The 6hδ level of FeH²⁶⁺ at R = 2 bohr

An electron in ℝ³ has H = −½Δ − 26/r_A − 1/r_B in atomic units, with A and B fixed 2 apart. In ξ = (r_A+r_B)/2 and η = (r_B−r_A)/2, 6hδ has axial angular momentum m = 2, no node in ξ and 3 nodes in η. We enclose the 6hδ eigenvalue E.

Bounds are rounded outwards (lower ones down, upper ones up). Gaps and percentages come from the printed numbers, unless stated otherwise.

At R = 0 the level is the 6h state of charge 27, at −81/8. 3dδ, 4fδ, 5gδ and 6hδ never cross, so at large R they end at −338/9 (n = 3 on A), −169/8 (n = 4 on A), −338/25 (n = 5 on A) and −169/18 (n = 6 on A), 6hδ with parabolic numbers n₁ = 0, n₂ = 3.

With E = −(1/2)p², 2r_Ar_B(H−E) splits into
X = −∂(ξ²−1)∂ + 4/(ξ²−1) + p²(ξ²−1) − 54ξ on ξ > 1 and Y = −∂(1−η²)∂ + 4/(1−η²) + p²(1−η²) − 50η on |η| < 1.
Let α be X's lowest eigenvalue, and β Y's fourth. Both grow with p, and they cancel at the p of 6hδ. So any p and λ with α ≥ λ ≥ −β prove E ≥ −(1/2)p², and the reverse inequalities prove the reverse.

For a lower bound take p = 4.5 and λ = −45.2, and put ν = 54/2p = 6 and x = 9(ξ−1). Expand in Laguerre functions, f = x e^(−x/2) Σ cₖLₖ⁽²⁾(x), whose squared norms go as the binomials C(k+2,2). X is the diagonal 18(k+3/2) − ν(ν−1) − 54, plus D†D with D = x d/dx + x/2 − 5, minus 18/(x+18). D†D is a sum of squares that link neighbouring k. The last term is −1 plus more squares, since f²x/(x+18) is the minimum of (f−d)² + xd²/18 over a second series d with coefficients dₖ. Dropping the squares that reach k ≥ 3 can only lower X + 45.2. It leaves a diagonal tail ≥ 41.2 and this form, exact in the proof and rounded here:
−12.8c₀² + 15.6c₁² + 139.2c₂² + (4c₀ + 3c₁)² + 3(3c₁ + 4c₂)² + (c₀ − d₀)² + 3(c₁ − d₁)² + 6(c₂ − d₂)² + 0.1667(d₀ − d₁)² + 0.6667(d₁ − d₂)².
Gaussian elimination, here and below on the exact form, gives the pivots 1.17 (d₀), 3.34 (c₀), 3.80 (d₁), 9.90 (c₁), 6.53 (d₂), 59.3 (c₂). Each negative one counts an eigenvalue under λ, and with no negative pivot, α ≥ −45.2.

On series Σ (2l+1)uₗPₗ⁽²⁾(η) of associated Legendre functions, Y − 45.2 has the form Σ C(l+2,4)[(2l+1)(l²+l−95.2)uₗ² + 50(l+3)(uₗ−uₗ₊₁)² + 20.25(l+3)(l+4)(uₗ−uₗ₊₂)²/(2l+3)]. Dropping the squares that reach l ≥ 13 leaves a tail ≥ 86.8 and this symmetric 11×11 band matrix:
l | diagonal | to l+1 | to l+2 | pivot
2 | −109.2 | −250 | −86.79 | −109
3 | −689.5 | −1500 | −472.5 | −117
4 | −1769 | −5250 | −1546 | 12746
5 | −1454 | −14000 | −3925 | 450
6 | 7139 | −31500 | −8505 | −428348
7 | 40847 | −63000 | −16510 | 61669
8 | 133725 | −115500 | −29544 | 75612
9 | 347047 | −198000 | −49641 | 113757
10 | 782458 | −321750 | −79318 | 224133
11 | 1.477×10⁶ | −500500 | – | 628207
12 | 2.101×10⁶ | – | – | 1.39×10⁶
With 3 negative pivots, β ≥ 45.2 and E ≥ −(1/2)(4.5)² ≥ −10.13.

For an upper bound keep every square, but set the coefficients with k ≥ 3 or l ≥ 13 to zero, which can only raise α and β. At p = 4.47, λ = −45.3 and ν = 900/149, X + 45.3 gives
−13.32c₀² + 13.67c₁² + 134.6c₂² + (4.040c₀ + 3c₁)² + 3(3.040c₁ + 4c₂)² + 6(2.040c₂)² + (c₀ − d₀)² + 3(c₁ − d₁)² + 6(c₂ − d₂)² + 0.1678(d₀ − d₁)² + 0.6711(d₁ − d₂)² + 1.678d₂²,
which is about −8.8 at (d₀, c₀, d₁, c₁, d₂, c₂) = (14, 17, −3, −5, 0, 1), so α < −45.3. Y − 45.3 gives Σ C(l+2,4)[(2l+1)(l²+l−95.3)uₗ² + 50(l+3)(uₗ−uₗ₊₁)² + 19.9809(l+3)(l+4)(uₗ−uₗ₊₂)²/(2l+3)]:
l | diagonal | to l+1 | to l+2 | pivot
2 | −110.9 | −250 | −85.63 | −111
3 | −699.3 | −1500 | −466.2 | −136
4 | −1804 | −5250 | −1526 | 10863
5 | −1551 | −14000 | −3873 | 0.143
6 | 6915 | −31500 | −8392 | −1.40×10⁹
7 | 40387 | −63000 | −16290 | 58191
8 | 132862 | −115500 | −29151 | 69554
9 | 345541 | −198000 | −48982 | 88602
10 | 779972 | −321750 | −78264 | 42302
11 | 1.595×10⁶ | −500500 | – | −3.48×10⁶
12 | 3.026×10⁶ | – | – | 3.41×10⁶
With 4 negative pivots, β < 45.3 and E < −9.99.

Keeping N Laguerre and L Legendre terms, and tuning p, gives these bounds on E. The spreads are the distances between the two bounds on α, and on β, at the true p.
N | L | α spread | β spread | lower | upper | gap/(−E) | time
0 | 0 | – | – | −83.0 | none | – | 7 ms
2 | 5 | 2 | 35 | −23.5 | −7.5 | 159% | 9 ms
2 | 7 | 2 | 8 | −12.4 | −9.3 | 31% | 9 ms
3 | 9 | 0.05 | 2 | −10.44 | −9.99 | 4.5% | 7 ms
3 | 11 | 0.05 | 0.03 | −10.055 | −10.036 | 0.19% | 10 ms
4 | 13 | 0.0002 | 0.0002 | −10.040011 | −10.039915 | 0.00096% | 10 ms
5 | 15 | 5×10⁻¹⁰ | 5×10⁻⁷ | −10.03993215 | −10.03993202 | 1.3×10⁻⁶% | 10 ms
The first row, with no squares, solves 6p + 27/p − 729/p² = 75. With long cuts but one whole group of squares omitted, the bound is −30.0 without 50(1−η) (199% too low), −17.0 without p²(1−η²) (69% too low), −12.5 without D†D (25% too low) and −10.087 without the differences of the dₖ (0.47% too low).

Uncertified, the eigenfunctions of X and Y for 6hδ have ⟨ξ⟩ = 1.552, ⟨ξ²⟩ = 2.495, ⟨η⟩ = 0.072 and ⟨η²⟩ = 0.266. So ⟨1/r_A⟩ = (1.552 + 0.072)/(2.495 − 0.266) = 0.729, ⟨1/r_B⟩ = (1.552 − 0.072)/(2.495 − 0.266) = 0.664. Their unrounded values give ⟨−½Δ⟩ = 9.57 and, by the virial theorem, dE/dR = 0.24.

Going through the components of 6h up to m = 4, cuts that reach a gap of 0.01% before rounding give:
level | ξ, η nodes | p | N | L | E
6hσ | 0, 5 | 4.7 | 4 | 15 | [−10.912, −10.911]
6hπ | 0, 4 | 4.5 | 4 | 14 | [−10.261, −10.260]
6hδ | 0, 3 | 4.5 | 4 | 12 | [−10.041, −10.039]
6hφ | 0, 2 | 4.5 | 4 | 11 | [−9.9254, −9.9250]
6hγ | 0, 1 | 4.4 | 3 | 10 | [−9.8535, −9.8526]
This proves 6hσ < 6hπ < 6hδ < 6hφ < 6hγ.